Low levels of a potential that changes its power in two dimensions, bounded by tangent power laws

In the continuum in two dimensions, H = −∇² + V(r) (ħ = 1, mass ½), with V(r) = 0.5(1 + r²)^(1/4). A level (n,ℓ) has n radial nodes and angular momentum ℓ. Bound (0,0), (0,1), (1,0), (0,2), (0,3), (1,2), (0,4), (1,3) and (3,0), with errors relative to each level's kinetic energy.

Bounds are rounded outwards (lower ones down, upper ones up). Errors and gaps come from the printed numbers.

Here V′ = 0.25r/(1 + r²)^(3/4) is positive, and V″ = −0.125(r² − 2)/(1 + r²)^(7/4). If V is a convex function of h(r), each tangent c + a h lies below V and bounds every level from below, by min–max. Concavity gives upper bounds. Any contact radius t is valid. The tables round the best t, and give the tangent's a and c, the level in the potential a h, and the bound that results. Errors are measured from the middle of the node count's intervals, in the last table.

For h = −1/r, rV″ + 2V′ = 0.375r(2 + r²)/(1 + r²)^(7/4) is positive, so V is convex in h. Then a = 0.25t³/(1 + t²)^(3/4) and c = 0.25(2 + 3t²)/(1 + t²)^(3/4). The Coulomb levels give E ≥ c − 0.25a²/N², with N = n + ℓ + 0.5. This is best where t³V′ = 0.25t⁴/(1 + t²)^(3/4) equals 2N².
level | N | t | a | c | level of a h | lower | error
(0,0) | 0.5 | 1.48 | 0.3395 | 0.8976 | −0.1153 | 0.782 | 97%
(0,1) | 1.5 | 3.3 | 1.403122 | 1.3537 | −0.2188 | 1.134 | 38%
(1,0) | 1.5 | 3.3 | 1.403122 | 1.3537 | −0.2188 | 1.134 | 99%
(0,2) | 2.5 | 4.8 | 2.5466 | 1.6377 | −0.2594 | 1.378 | 23%
(0,3) | 3.5 | 6.3 | 3.88013 | 1.8787 | −0.3073 | 1.571 | 16%
(1,2) | 3.5 | 6.3 | 3.88013 | 1.8787 | −0.3073 | 1.571 | 46%
(0,4) | 4.5 | 7.7 | 5.275 | 2.0783 | −0.3435 | 1.734 | 13%
(1,3) | 4.5 | 7.7 | 5.275 | 2.0783 | −0.3435 | 1.734 | 36%
(3,0) | 3.5 | 6.3 | 3.88013 | 1.8787 | −0.3073 | 1.571 | 97%

For h = r², rV″ − V′ = −0.375r³/(1 + r²)^(7/4) is negative, so V is concave in h. Then a = 0.125/(1 + t²)^(3/4) and c = 0.125(4 + 3t²)/(1 + t²)^(3/4). The oscillator gives E ≤ c + M√a, with M = 4n + 2ℓ + 2. This is best where t³V′ = 0.25t⁴/(1 + t²)^(3/4) equals 0.5M².
level | M | t | a | c | level of a h | upper | error
(0,0) | 2 | 2.4 | 0.029816 | 0.6345 | 0.3453 | 0.980 | 34%
(0,1) | 4 | 4.1 | 0.01442 | 0.7848 | 0.4803 | 1.266 | 20%
(1,0) | 6 | 5.6 | 0.009213 | 0.9036 | 0.5759 | 1.480 | 33%
(0,2) | 6 | 5.6 | 0.009213 | 0.9036 | 0.5759 | 1.480 | 14%
(0,3) | 8 | 7 | 0.006648 | 1.0038 | 0.6523 | 1.657 | 11%
(1,2) | 10 | 8.4 | 0.005081 | 1.0958 | 0.7128 | 1.809 | 24%
(0,4) | 10 | 8.4 | 0.005081 | 1.0958 | 0.7128 | 1.809 | 8.5%
(1,3) | 12 | 9.7 | 0.004105 | 1.1751 | 0.7688 | 1.944 | 20%
(3,0) | 14 | 10.9 | 0.0034518 | 1.2441 | 0.8225 | 2.067 | 34%

For h = √r, rV″ + V′/2 = 0.375r/(1 + r²)^(7/4) is positive, so V is convex in h. Then a = 0.5t^(3/2)/(1 + t²)^(3/4) and c = 0.5/(1 + t²)^(3/4). By scaling, E ≥ c + ε a^(4/5), where ε is a node-count bound for −∇² + √r.
level | ε | t | a | c | level of a h | lower | error
(0,0) | 1.5157 | 2.1 | 0.42894 | 0.1410 | 0.7701 | 0.911 | 12%
(0,1) | 2.0862 | 3.8 | 0.475510 | 0.06419 | 1.15102 | 1.2152 | 2.2%
(1,0) | 2.3827 | 4.9 | 0.48493 | 0.0447 | 1.3354 | 1.380 | 5.3%
(0,2) | 2.4885 | 5.3 | 0.4870528 | 0.039917 | 1.399582 | 1.4394 | 0.75%
(0,3) | 2.8118 | 6.7 | 0.491806 | 0.02836 | 1.59375 | 1.6221 | 0.33%
(1,2) | 2.9914 | 7.6 | 0.493604 | 0.02356 | 1.70050 | 1.7240 | 0.92%
(0,4) | 3.0874 | 8.1 | 0.4943596 | 0.021444 | 1.757225 | 1.77866 | 0.17%
(1,3) | 3.242 | 8.9 | 0.495317 | 0.01866 | 1.84808 | 1.8667 | 0.50%
(3,0) | 3.3519 | 9.5 | 0.4958848 | 0.01694 | 1.91247 | 1.9294 | 2.3%

A validated node count gives the true levels. They are shown with the gap between the best bounds above, the uncertified kinetic energy and mean radius, and the local power 1 + rV″/V′ there:
level | E between | envelope gap | ⟨T⟩ | ⟨r⟩ | power
(0,0) | 0.9291 and 0.9292 | 46% | 0.151 | 2.27 | 0.74
(0,1) | 1.22015 and 1.22016 | 22% | 0.228 | 3.93 | 0.59
(1,0) | 1.3939 and 1.3940 | 38% | 0.263 | 5.27 | 0.55
(0,2) | 1.44148 and 1.44149 | 15% | 0.279 | 5.44 | 0.55
(0,3) | 1.62313 and 1.62314 | 11% | 0.318 | 6.86 | 0.53
(1,2) | 1.72711 and 1.72712 | 25% | 0.339 | 7.99 | 0.52
(0,4) | 1.779267 and 1.779268 | 8.6% | 0.351 | 8.22 | 0.52
(1,3) | 1.86855 and 1.86856 | 21% | 0.369 | 9.29 | 0.52
(3,0) | 1.93805 and 1.93806 | 36% | 0.380 | 10.3 | 0.51

Of the eight steps between these levels in order of energy, the envelopes prove (0,0) < (0,1), (0,1) < (1,0), (0,2) < (0,3), (0,3) < (1,2) and (0,4) < (1,3).